A wire network of five cells at flux 3/10 per square

· · 1 ·
· 2 2 3
4 4 2 ·
5 · 2 ·

Equal digits mark the unit squares of one cell, and thin wires follow the cells' outlines. With f = 3/10 flux quanta per square, bound the lowest eigenvalue λ of (−i d/ds − a)², where a is the vector potential along a wire and junctions are Kirchhoff. In a superconductor, λ sets the Little–Parks shift of Tc.

Bounds are rounded outwards (lower ones down, upper ones up). Percentages come from the printed bounds.

From the picture's lower left corner, the junctions are at A(2, 3), B(3, 3), C(1, 2), D(3, 2), E(0, 1), F(1, 1), G(2, 1). A ring of length P whose flux is δ from an integer costs at least (2πδ/P)². Share out each wire's kinetic energy among rings:

cells enclosed | wires | P | flux | level | share | share×level ≥
1 | AB AB′ | 4 | 3/10 | 9π²/400 | 1/6 | 0.0370
3 | BD BD′ | 4 | 3/10 | 9π²/400 | 1/6 | 0.0370
4 | CE CG EF FG | 6 | 3/5 | 4π²/225 | 1/3 | 0.0584
5 | EF EF′ | 4 | 3/10 | 9π²/400 | 1/3 | 0.0740
1, 2 | AB′ AC BD CG DG | 12 | 3/2 | π²/144 | 1/3 | 0.0228
2, 3 | AB AC BD′ CG DG | 12 | 3/2 | π²/144 | 1/3 | 0.0228
2, 3, 4, 5 | AB AC BD′ CE DG EF′ FG | 16 | 12/5 | π²/400 | 1/3 | 0.0082

No wire's shares may exceed 1 in all, and each wire collects share×level from every ring through it. The phase θ is for later.

wire | cells beside it | ℓ | θ = 2πf∫x dy | share used | cost per probability
AB | 1, 2 | 1 | 0 | 5/6 | 0.0370 + 0.0228 + 0.0082 = 0.0680
AB′ | 1 | 3 | −3π/5 | 1/2 | 0.0370 + 0.0228 = 0.0598
AC | 2 | 2 | −3π/5 | 1 | 0.0228 + 0.0228 + 0.0082 = 0.0538
BD | 2, 3 | 1 | −9π/5 | 1/2 | 0.0370 + 0.0228 = 0.0598
BD′ | 3 | 3 | −12π/5 | 5/6 | 0.0370 + 0.0228 + 0.0082 = 0.0680
CE | 4 | 2 | 0 | 2/3 | 0.0584 + 0.0082 = 0.0666
CG | 2, 4 | 2 | −6π/5 | 1 | 0.0584 + 0.0228 + 0.0228 = 0.1040
DG | 2 | 4 | −12π/5 | 1 | 0.0228 + 0.0228 + 0.0082 = 0.0538
EF | 4, 5 | 1 | 0 | 2/3 | 0.0584 + 0.0740 = 0.1324
EF′ | 5 | 3 | 3π/5 | 2/3 | 0.0740 + 0.0082 = 0.0822
FG | 4 | 1 | 0 | 2/3 | 0.0584 + 0.0082 = 0.0666

The cheapest wire bounds the whole, so λ ≥ 0.0538, set by AC and DG. From above, London's trial state has constant modulus. If its phase winds (0, 1, 0, 1, 0) times around the cells, its loop currents 2πj obey Kirchhoff's equations, with lengths as resistances and winding − flux as the source:

4j₁ − j₂ = −3/10
−j₁ + 10j₂ − j₃ − 2j₄ = 1 − 6/5
−j₂ + 4j₃ = −3/10
−2j₂ + 6j₄ − j₅ = 1 − 3/5
−j₄ + 4j₅ = −3/10

Thus j ≈ (−0.08173, −0.02691, −0.08173, 0.04716, −0.06321), and Σj×(right side) ≈ 0.09225. Times 4π², over the total length 23, this gives λ ≤ 0.1584. The windings (0, 2, 0, 1, 0) give the next-lowest value, 0.2610.

Solving on each wire gives an exact count. The levels below k² number Σ⌊kℓ/π⌋ plus the negative pivots of the Hermitian matrix with diagonal Σ cot kℓ and off-diagonals −Σexp(iθ)/sin kℓ.

Here every kℓ is below π, so only the pivots count.

k | pivots, A to G | count
0.3753 | 4.09, 4.37, 2.49, 1.40, 3.15, 3.39, 0.0022 | 0
0.3754 | 4.09, 4.36, 2.49, 1.40, 3.14, 3.39, −0.00070 | 1

The count gives 0.140850 ≤ λ ≤ 0.140926. The rings reach 38% of that upper bound, and London's exceeds it by 12%.

The three methods at this and other fields:

flux f | rings' bound, best shares | λ | London's bound | windings
1/16 | 0.0201 | 0.0317 to 0.0318 | 0.0322 | (0, 0, 0, 0, 0)
1/8 | 0.0327 | 0.0615 to 0.0616 | 0.0663 | (0, 1, 0, 0, 0)
3/16 | 0.0357 | 0.0839 to 0.0840 | 0.0985 | (0, 1, 0, 0, 0)
1/4 | 0.0609 | 0.118 to 0.119 | 0.138 | (0, 1, 0, 1, 0)
3/10 | 0.0562 | 0.140850 to 0.140926 | 0.159 | (0, 1, 0, 1, 0)
3/8 | 0.0520 | 0.150 to 0.151 | 0.215 | (0, 2, 0, 1, 0)
1/2 | 0.0629 | 0.143 to 0.144 | 0.327 | (0, 2, 1, 1, 0)